The muonic molecule ppμ with rounded masses: bounding the mean square distance between particles 1 and 2 from both sides by a moment bootstrap

Particles 1, 2 and 3 move with masses 9, 9 and 1 and charges 1, 1 and −1, and their centre of mass is at rest. The distances of 1 and 2 from 3 are a and b, and from each other u. Throughout, ∇² stands for Σ∇ᵢ²/mᵢ and ∇f·∇g for Σ∇ᵢf·∇ᵢg/mᵢ, summed over the moving particles. E is the ground-state energy. In units with ħ = 1, in which the Coulomb energy of unit charges at unit distance is 1,
  H = −∇²/2 + V, with V = −1/a − 1/b + 1/u.
Take it as known from a trial state that E ≤ −0.49524. The trial state's other means are not bounds, however. The task is to bound the mean square distance between particles 1 and 2 in the exact state, without a basis set.

Use Hylleraas's coordinates s = a + b, t = a − b and u. Let p = ab, and let c = (a² + b² − u²)/(2ab) be the cosine of the angle at 3. So V = 1/u − s/p, and the configurations are |t| ≤ u ≤ s. The lowest state is unique and has no nodes, so it is a function of s, t and u that is even in t. With Δ = ∇²,
  |∇s|² = 20/9 + 2c, |∇t|² = 20/9 − 2c, |∇u|² = 2/9, ∇s·∇t = 0, ∇s·∇u = s(1 − c)/(9u), ∇t·∇u = t(1 + c)/(9u), Δs = 20s/(9p), Δt = −20t/(9p), Δu = 4/(9u).
The quantity to bound is the mean of O = u². In the trial state, which comes from a large variational calculation, this mean is about 12.3 (computed).

Let ψ be the lowest state, ⟨X⟩ the mean of X with weight |ψ|², and g = ∇ ln ψ. For any function f, ⟨f(H − E)⟩ = 0, which after integrating by parts reads
  ⟨f|g|²/2 + f(V − E) − Δf/4⟩ = 0.
For any vector field Y, integrating by parts gives
  ⟨Y·g + div Y/2⟩ = 0,
where div(h∇v) = ∇h·∇v + hΔv. Here Y and ∇f must stay bounded near the charges, have no jumps, and grow at most like a power, so that no boundary term is left. The bootstrap keeps a few of these identities, forgets that they come from a wave function, and allows any probability distribution of the configuration and of g that satisfies them. The bound is the most extreme mean of any allowed distribution. An identity that this distribution already satisfies can't improve it alone. One that it violates may not either, if other distributions tie with it. To prove a bound, add the identities with multipliers, so that f and Y become sums, and κ multiplies the virial theorem, ⟨|g|²/2 − V′/2⟩ = 0, where V′ is the derivative of V with respect to a dilation, which multiplies each term by its degree in length. Completing the square in g gives
  ⟨f(V − E) − κV′/2 − Δf/4 + div Y/2 − |Y|²/(2(f + κ))⟩ ≤ 0, provided that f ≥ 0 and f + κ ≥ 0.
As f ≥ 0, this stays true with E raised to −0.49524. Call the function in these brackets U. Then if O + U ≥ C everywhere, ⟨O⟩ ≥ C, and if O − U ≤ C everywhere, ⟨O⟩ ≤ C. “Proved” means that this was verified rigorously for all configurations by Bernstein subdivision. Proved bounds are rounded outwards. Limits are for ε → 0⁺, and a vanishing probability can still add to a mean that is large there. The distributions are rounded, so they meet even the kept identities only to within about 3% of their terms.

Each round scans a list of 25 simple identities for single additions, taking each f with its matching Y. It also looks for groups, by adding all the identities up to some degree and, if they gain, dropping the least useful in turn. It sets aside additions that gain too little, are numerically doubtful, or would bring more than 8 new identities or 18 in all. Of the rest it keeps the one with the largest estimate of ln(old gap/new gap)/(n + 1), even if another has a better bound. Here n is the number of identities added, and the gap is to the trial state's mean of O. Any other additions shown are picked afterwards, and only if their bounds are worse and don't nearly tie. The tests on the distributions also come afterwards, and play no part in the choice.

First the lower bound. Start with (1) and (2):
  (1) f = 1: ⟨|g|²⟩/2 + ⟨1/u⟩ − ⟨s/p⟩ − E = 0.
  (2) Y = ∇s: ⟨∇s·g⟩ + 10⟨s/p⟩/9 = 0.
With f = 1 and Y = ∇s, ⟨O⟩ ≥ 0.2 is proved.

Round 1. Some of the candidate identities:
  (3) f = u: ⟨u|g|²⟩/2 − ⟨1/u⟩/9 + 1 − ⟨su/p⟩ − E⟨u⟩ = 0.
  (4) Y = u∇s: ⟨u∇s·g⟩ + ⟨s(1 − c)/u⟩/18 + 10⟨su/p⟩/9 = 0.
  (5) Y = ∇u: ⟨∇u·g⟩ + 2⟨1/u⟩/9 = 0.
  (6) Y = u∇u: ⟨u∇u·g⟩ + 1/3 = 0.
  (7) The virial theorem, from ⟨[H, G]⟩ = 0 for the generator G of dilations: ⟨|g|²⟩/2 + ⟨1/u⟩/2 − ⟨s/p⟩/2 = 0.
  (8) Y = t∇t: ⟨t∇t·g⟩ + 10/9 − 10⟨t²/p⟩/9 − ⟨c⟩ = 0.
Adding identities to those kept so far would give (computed):
  (3) and (4): no gain (meaning under about 1% of what is left to gain)
  (7): ⟨O⟩ ≥ 1.4
  (5): ⟨O⟩ ≥ 0.8
  (3), (4), (5), (6), (7) and (8): ⟨O⟩ ≥ 5.6
Keep (3), (4), (5), (6), (7) and (8). Leaving one of them out would give, for example (computed):
  (3), (4), (5), (6) and (7) alone: ⟨O⟩ ≥ 3.0
  (3), (4), (5), (6) and (8) alone: ⟨O⟩ ≥ 4.3
With f = 8 + 13u, Y = (17 + 6u)∇s − 6t∇t + (36u − 55)∇u and κ = 20, ⟨O⟩ ≥ 5.3 is proved.
One more round was tried, but did not end in a better proved bound.

Now the upper bound. Start with (1) and (2).
No bound is found with these alone, so the search first adds (9), (10), (11), (12) and (13):
  (9) f = u²: ⟨u²|g|²⟩/2 − 1/3 + ⟨u⟩ − ⟨su²/p⟩ − E⟨u²⟩ = 0.
  (10) Y = u²∇s: ⟨u²∇s·g⟩ + ⟨s(1 − c)⟩/9 + 10⟨su²/p⟩/9 = 0.
  (11) Y = tu∇t: ⟨tu∇t·g⟩ + ⟨t²(1 + c)/u⟩/18 + 10⟨u⟩/9 − 10⟨t²u/p⟩/9 − ⟨uc⟩ = 0.
  (12) f = t²: ⟨t²|g|²⟩/2 − 10/9 + ⟨t²/u⟩ + 10⟨t²/p⟩/9 + ⟨c⟩ − ⟨st²/p⟩ − E⟨t²⟩ = 0.
  (13) Y = t²∇s: ⟨t²∇s·g⟩ + 10⟨st²/p⟩/9 = 0.
With f = 133 + 12.3t² + 23u² and Y = (120 + 7t² + 9.2u²)∇s − 15.6tu∇t, ⟨O⟩ ≤ 43 is proved.
The allowed distribution with the largest ⟨O⟩ is about this one (computed), which no wave function has:
  probability 0.80098 at s = 7.67, t = 4.96, u = 6.49 (91° apart as seen from 3), with g = −0.484∇s + 0.358∇t
  probability 0.14 at s = 5.6, t = 2.6, u = 2.6 (in line on the same side of 3), with g = −0.618∇s + 0.284∇t
  probability 0.059 at s = 7.7, t = 5.1, u = 6.7 (98° apart as seen from 3), with g = −0.481∇s + 0.359∇t
  probability 0.00002 at s = 530, t = 500, u = 500 (in line on the same side of 3), with g = −0.459∇s + 0.442∇t
  probability 5ε³ at s = 1/ε + ε, t = 1/ε, u = 1/ε (particle 2 at 3, particle 1 far away, in line on the same side of 3), with g = −0.459∇s + 0.442∇t
  probability 0.12ε² at s = ε + ε², t = ε, u = ε (both at 3, in line on the same side of 3), with g = −0.902∇s

Round 1. Some of the candidate identities, tested on this distribution with E = −0.49524:
  (6) as above.
    Here the left side is −0.177 + 0.333 ≈ 0.156.
  (8) as above.
    Here the left side is 3.52 + 1.11 − 2.94 − 0.11 ≈ 1.58.
Adding identities to those kept so far would give (computed):
  (6): ⟨O⟩ ≤ 40.8
  (8): ⟨O⟩ ≤ 28.6
Keep (8). With f = 66 + 11.2t² + 15.68u² and Y = (60 + 5.4t² + 6.8u²)∇s + (10t − 12tu)∇t, ⟨O⟩ ≤ 29 is proved.
The allowed distribution with the largest ⟨O⟩ is about this one (computed), which no wave function has:
  probability 0.44 at s = 4.6, t = 0, u = 3.5 (99° apart as seen from 3), with g = −0.555∇s
  probability 0.41 at s = 7.88, t = 5.16, u = 6.74 (93° apart as seen from 3), with g = −0.476∇s + 0.34∇t
  probability 0.15 at s = 6.72, t = 5.55, u = 5.55 (in line on the same side of 3), with g = −0.487∇s + 0.351∇t
  probability 0.02ε² at s = ε + ε², t = ε, u = ε (both at 3, in line on the same side of 3), with g = −0.909∇s

Round 2. Some of the candidate identities, tested on this distribution with E = −0.49524:
  (14) f = s²: ⟨s²|g|²⟩/2 − 10/9 + ⟨s²/u⟩ − 10⟨s²/p⟩/9 − ⟨c⟩ − ⟨s³/p⟩ − E⟨s²⟩ = 0.
    Here the left side is 15.7 − 1.1 + 7.7 − 7.2 − 0.06 − 43.4 + 20.6 ≈ −7.8.
  (15) Y = s²∇s: ⟨s²∇s·g⟩ + 20⟨s⟩/9 + 10⟨s³/p⟩/9 + 2⟨sc⟩ = 0.
    Here the left side is −49.3 + 13.9 + 48.2 + 1.0 ≈ 13.8.
  (5) as above.
    Here the left side is −0.0453 + 0.0475 ≈ 0.0022.
  (16) Y = u²∇u: ⟨u²∇u·g⟩ + 4⟨u⟩/9 = 0.
    Here the left side is −0.86 + 2.28 ≈ 1.42.
  (4) as above.
    Here the left side is −6.11 + 0.07 + 5.95 ≈ −0.09.
  (7) as above.
    Here the left side is 0.359 + 0.107 − 0.534 ≈ −0.068.
Adding identities to those kept so far would give (computed):
  (14) and (15): no gain
  (5): no gain
  (16): ⟨O⟩ ≤ 25.6
  (4): no gain
  (7): ⟨O⟩ ≤ 26.6
Keep (16). With f = 70 + 10.8t² + 16.47u² and Y = (64 + 5.4t² + 7.2u²)∇s + (10t − 12tu)∇t + 5u²∇u, ⟨O⟩ ≤ 26.2 is proved.
The allowed distribution with the largest ⟨O⟩ is about this one (computed), which no wave function has:
  probability 0.64 at s = 4.65, t = 0, u = 3.42 (95° apart as seen from 3), with g = −0.564∇s − 0.223∇u
  probability 0.24 at s = 8.59, t = 6.51, u = 7.75 (97° apart as seen from 3), with g = −0.478∇s + 0.356∇t − 0.198∇u
  probability 0.12 at s = 4.25, t = 3.42, u = 3.42 (in line on the same side of 3), with g = −0.543∇s + 0.273∇t − 0.15∇u
  probability 2.4ε² at s = 2/ε, t = 1/ε, u = 1/ε (both far away, in line on the same side of 3), with g = −0.462∇s + 0.44∇t − 0.183∇u
  probability 0.52ε³ at s = 1/ε + ε, t = 1/ε, u = 1/ε (particle 2 at 3, particle 1 far away, in line on the same side of 3), with g = −0.462∇s + 0.44∇t − 0.183∇u

Round 3. Some of the candidate identities, tested on this distribution with E = −0.49524:
  (17) f = s: ⟨s|g|²⟩/2 + ⟨s/u⟩ − 5⟨s/p⟩/9 − ⟨s²/p⟩ − E⟨s⟩ = 0.
    Here the left side is 2.18 + 1.29 − 0.63 − 6.18 + 2.75 ≈ −0.59.
  (18) Y = s∇s: ⟨s∇s·g⟩ + 10/9 + 10⟨s²/p⟩/9 + ⟨c⟩ = 0.
    Here the left side is −6.73 + 1.11 + 6.86 + 0.04 ≈ 1.28.
  (5) as above.
    Here the left side is −0.107 + 0.056 ≈ −0.051.
  (3) as above.
    Here the left side is 1.76 − 0.03 + 1.00 − 5.01 + 2.21 ≈ −0.07.
  (4) as above.
    Here the left side is −5.36 + 0.07 + 5.57 ≈ 0.28.
  (7) as above.
    Here the left side is 0.396 + 0.127 − 0.567 ≈ −0.044.
Adding identities to those kept so far would give (computed):
  (17) and (18): no gain
  (5): ⟨O⟩ ≤ 23.6
  (3) and (4): ⟨O⟩ ≤ 24.9
  (7): ⟨O⟩ ≤ 24.2
Keep (5). With f = 56 + 11.2t² + 18.52u² and Y = (54 + 5.5t² + 8.3u²)∇s + (11t − 13tu)∇t + (7u² − 60)∇u, ⟨O⟩ ≤ 24.4 is proved.
The allowed distribution with the largest ⟨O⟩ is about this one (computed), which no wave function has:
  probability 0.698 at s = 4.33, t = 0, u = 3.29 (99° apart as seen from 3), with g = −0.561∇s − 0.061∇u
  probability 0.19 at s = 3.27, t = 2.26, u = 2.26 (in line on the same side of 3), with g = −0.599∇s + 0.2∇t + 0.12∇u
  probability 0.1 at s = 10.9, t = 9.3, u = 10.3 (102° apart as seen from 3), with g = −0.472∇s + 0.382∇t − 0.228∇u
  probability 0.012 at s = 10, t = 0, u = 1 (11° apart as seen from 3), with g = −0.836∇s + 0.711∇u
  probability 110ε² at s = 1.05/ε, t = 0, u = 0.05/ε (both far away, 5° apart as seen from 3), with g = −0.448∇s − 0.378∇u
  probability 12ε² at s = 1.53/ε, t = 0.5/ε, u = 0.53/ε (both far away, 14° apart as seen from 3), with g = −0.463∇s + 0.431∇t − 0.246∇u

Round 4. Some of the candidate identities, tested on this distribution with E = −0.49524:
  (3) as above.
    Here the left side is 1.47 − 0.04 + 1.00 − 4.52 + 1.87 ≈ −0.22.
  (4) as above.
    Here the left side is −4.52 + 0.07 + 5.02 ≈ 0.57.
  (6) as above.
    Here the left side is −0.307 + 0.333 ≈ 0.026.
  (18) as above.
    Here the left side is −6.22 + 1.11 + 6.41 + 0.07 ≈ 1.37.
  (14) as above.
    Here the left side is 78.5 − 1.1 + 7.2 − 6.4 − 0.07 − 33.4 + 87.9 ≈ 132.6.
  (7) as above.
    Here the left side is 0.419 + 0.159 − 0.615 ≈ −0.037.
  (17) as above.
    Here the left side is 2.03 + 1.42 − 0.68 − 5.77 + 2.40 ≈ −0.60.
  (19) Y = su∇s: ⟨su∇s·g⟩ + ⟨s²(1 − c)/u⟩/18 + 10⟨u⟩/9 + 10⟨s²u/p⟩/9 + ⟨uc⟩ = 0.
    Here the left side is −54.3 + 0.3 + 4.2 + 30.7 − 0.1 ≈ −19.2.
  (15) as above.
    Here the left side is −318 + 11 + 37 + 0.08 ≈ −270.
Adding identities to those kept so far would give (computed):
  (7): ⟨O⟩ ≤ 23.2
  (4): ⟨O⟩ ≤ 23.0
  (17) and (18): no gain
  (3), (4), (6), (14), (18) and (19): ⟨O⟩ ≤ 18.1
  (14) and (15): no gain
Keep (3), (4), (6), (14), (18) and (19). Leaving one of them out would give, for example (computed):
  (3), (4), (6), (14) and (18) alone: ⟨O⟩ ≤ 19.7
  (3), (4), (6), (14) and (19) alone: ⟨O⟩ ≤ 21.7
With f = 77 + 55u + 0.7s² + 13.6t² + 13.4u² and Y = (71.6 + 5s + 23u + 0.8su + 6.9t² + 5.13u²)∇s + (−8.8t − 12.1tu)∇t + (−196 + 60u + 6u²)∇u, ⟨O⟩ ≤ 18.4 is proved.

Together, 5.3 ≤ ⟨O⟩ ≤ 18.4.